How much do the electrons of Es²⁹⁺ repel?

The einsteinium ion Es²⁹⁺ has 70 electrons and a fixed nucleus, with H = Σᵢ(−½∇ᵢ² − 99/rᵢ) + W (continuum, nonrelativistic, atomic units), where W sums 1/rᵢⱼ over 2415 pairs. Bound ⟨W⟩ and ⟨Σ1/rᵢ⟩ in an exact ground state, of energy E.

Bounds are rounded outwards (lower ones down, upper ones up). The gap and percentages come from the printed numbers.

The Hartree–Fock determinant [Xe] 4f¹⁴ 5d² ³F gives E ≤ −30199. So for any number t, a lower bound L on H + tW gives, in the ground state, t⟨W⟩ ≥ L − E ≥ L + 30199. Smearing the 70 electrons to Gaussians of width s lowers their repulsion, and their difference from a screening charge (charges q shaped like exp(−r²/a²)) has a positive Coulomb energy. Dropping that square gives Onsager's inequality W ≥ Σᵢu(rᵢ) − D, with u(r) = maxₛ[Σq erf(r/√(a² + s²))/r − 1/(√(2π)s)] and D = ΣΣqq′/√(π(a² + a′²)). That leaves independent electrons, whose lowest levels we add up. At t = 0, (q, a) = (3.3, 0.02), (12.6, 0.069), (31, 0.2), (22.9, 0.44) gives D ≤ 9420.14 (the unrounded sum of self-energies near 217, 918, 1917, 475 and cross terms near 653, 574, 194, 2083, 731, 1657). At a few radii, with one term for each Gaussian and the smeared electron's self-energy last, adding the terms as rounded:

r | best s | u(r) | screened charge 99 − ru
0.01 | 0.011 | 153 + 202 + 174 + 59 − 36 = 552 | 93.5
0.02 | 0.013 | 126 + 197 + 174 + 59 − 31 = 525 | 88.5
0.05 | 0.022 | 64.9 + 169.1 + 170.3 + 58.4 − 18.1 = 444.6 | 76.8
0.1 | 0.035 | 33.0 + 117.5 + 159.3 + 57.6 − 11.4 = 356.0 | 63.4
0.2 | 0.059 | 16.5 + 62.9 + 127.9 + 54.5 − 6.8 = 255.0 | 48.0
0.5 | 0.15 | 6.60 + 25.20 + 61.71 + 39.93 − 2.66 = 130.78 | 33.6
1 | 0.36 | 3.30 + 12.60 + 30.98 + 22.61 − 1.11 = 68.38 | 30.6

Lower bounds on the filled levels of −½∇² − 99/r + u are 1s² −4363.41, 2s² −799.75, 2p⁶ −778.63, 3s² −231.39, 3p⁶ −220.52, 3d¹⁰ −199.73, 4s² −83.34, 4p⁶ −78.07, 4d¹⁰ −68.06, 4f¹⁴ −54.11, 5s² −39.14, 5p⁶ −36.78, 5d² −32.44, so E ≥ −21218.38 − 9420.14 ≥ −30639. That gap, 440 or 1.5% of the upper bound's size, gets divided by t, so t can't be small, while a large t distorts the atom.

The ground state's kinetic energy is |E| (virial theorem), so rescaling it gives the sharper 2|E| − t⟨W⟩ ≤ 2√(|E||L|). As |E| − √(|E||L|) grows with |E| here, 30199 may stand for |E|. The table shows both versions.

t | L | ⟨W⟩, plain | ⟨W⟩, rescaled
−1 | −41165 | ≤ 10966 | ≤ 10119
−0.95 | −40561 | ≤ 10908 | ≤ 10105
−0.7 | −37661 | ≤ 10660 | ≤ 10073
−0.5 | −35486 | ≤ 10574 | ≤ 10148
−0.3 | −33444 | ≤ 10817 | ≤ 10541
−0.2 | −32474 | ≤ 11375 | ≤ 11169
−0.1 | −31539 | ≤ 13400 | ≤ 13255
0.1 | −29776 | ≥ 4230 | ≥ 4244
0.2 | −28951 | ≥ 6240 | ≥ 6305
0.3 | −28167 | ≥ 6773 | ≥ 6891
0.5 | −26739 | ≥ 6920 | ≥ 7130
0.7 | −25581 | ≥ 6597 | ≥ 6870
1 | −24203 | ≥ 5996 | ≥ 6327

At t = −0.7, with u and D multiplied by 0.3, (q, a) = (2.9, 0.018), (11.6, 0.061), (35.5, 0.16), (20, 0.33) gives 0.3D ≤ 3566.06 (the unrounded sum of self-energies near 55.9, 264, 943, 145 and cross terms near 179, 216, 59.4, 814, 234, 655) and, per electron, the lower bounds 1s² −4715.05, 2s² −1076.79, 2p⁶ −1069.54, 3s² −434.91, 3p⁶ −430.66, 3d¹⁰ −422.63, 4s² −228.12, 4p⁶ −225.69, 4d¹⁰ −221.12, 4f¹⁴ −214.86, 5s² −140.00, 5p⁶ −138.62, 5d² −136.08, so H + tW ≥ −34094.50 − 3566.06 ≥ −37661. Hence ⟨W⟩ ≤ 2(30199 − √(30199 × 37661))/(−0.7) ≤ 10073.

At t = 0.5, with u and D multiplied by 1.5, (q, a) = (4.2, 0.023), (16.6, 0.089), (30.3, 0.3), (15.6, 0.88) gives 1.5D ≤ 10510.79 (the unrounded sum of self-energies near 459, 1853, 1831, 165 and cross terms near 1284, 716, 126, 2721, 496, 861) and, per electron, the lower bounds 1s² −4197.70, 2s² −678.79, 2p⁶ −649.78, 3s² −151.07, 3p⁶ −137.41, 3d¹⁰ −111.35, 4s² −28.35, 4p⁶ −22.82, 4d¹⁰ −12.74, 5s² −2.69, 5p⁶ −1.22, 4f¹⁴ −0.12, 6s² −0.07, so H + tW ≥ −16227.30 − 10510.79 ≥ −26739. Hence ⟨W⟩ ≥ 2(30199 − √(30199 × 26739))/0.5 ≥ 7130.

So 7130 ≤ ⟨W⟩ ≤ 10073, around the determinant's 9116. The width is 32% of that value and 6.7 times the energy gap, and rescaling removed 19% of the plain interval. The virial theorem also gives 99⟨Σ1/rᵢ⟩ = ⟨W⟩ + 2|E|, so ⟨Σ1/rᵢ⟩ is between (7130 + 60398)/99 ≥ 682 and (10073 + 61278)/99 ≤ 721. The determinant has 2 × 98.4 + 2 × 23.4 + 6 × 23.5 + 2 × 9.3 + 6 × 9.3 + 10 × 9.2 + 2 × 4.3 + 6 × 4.2 + 10 × 4.1 + 14 × 3.9 + 2 × 2.2 + 6 × 2.1 + 2 × 2.0 ≈ 701, subshell by subshell. The ratio of repulsion to nuclear attraction, ⟨W⟩/(⟨W⟩ + 2|E|), lies between 0.104 and 0.143.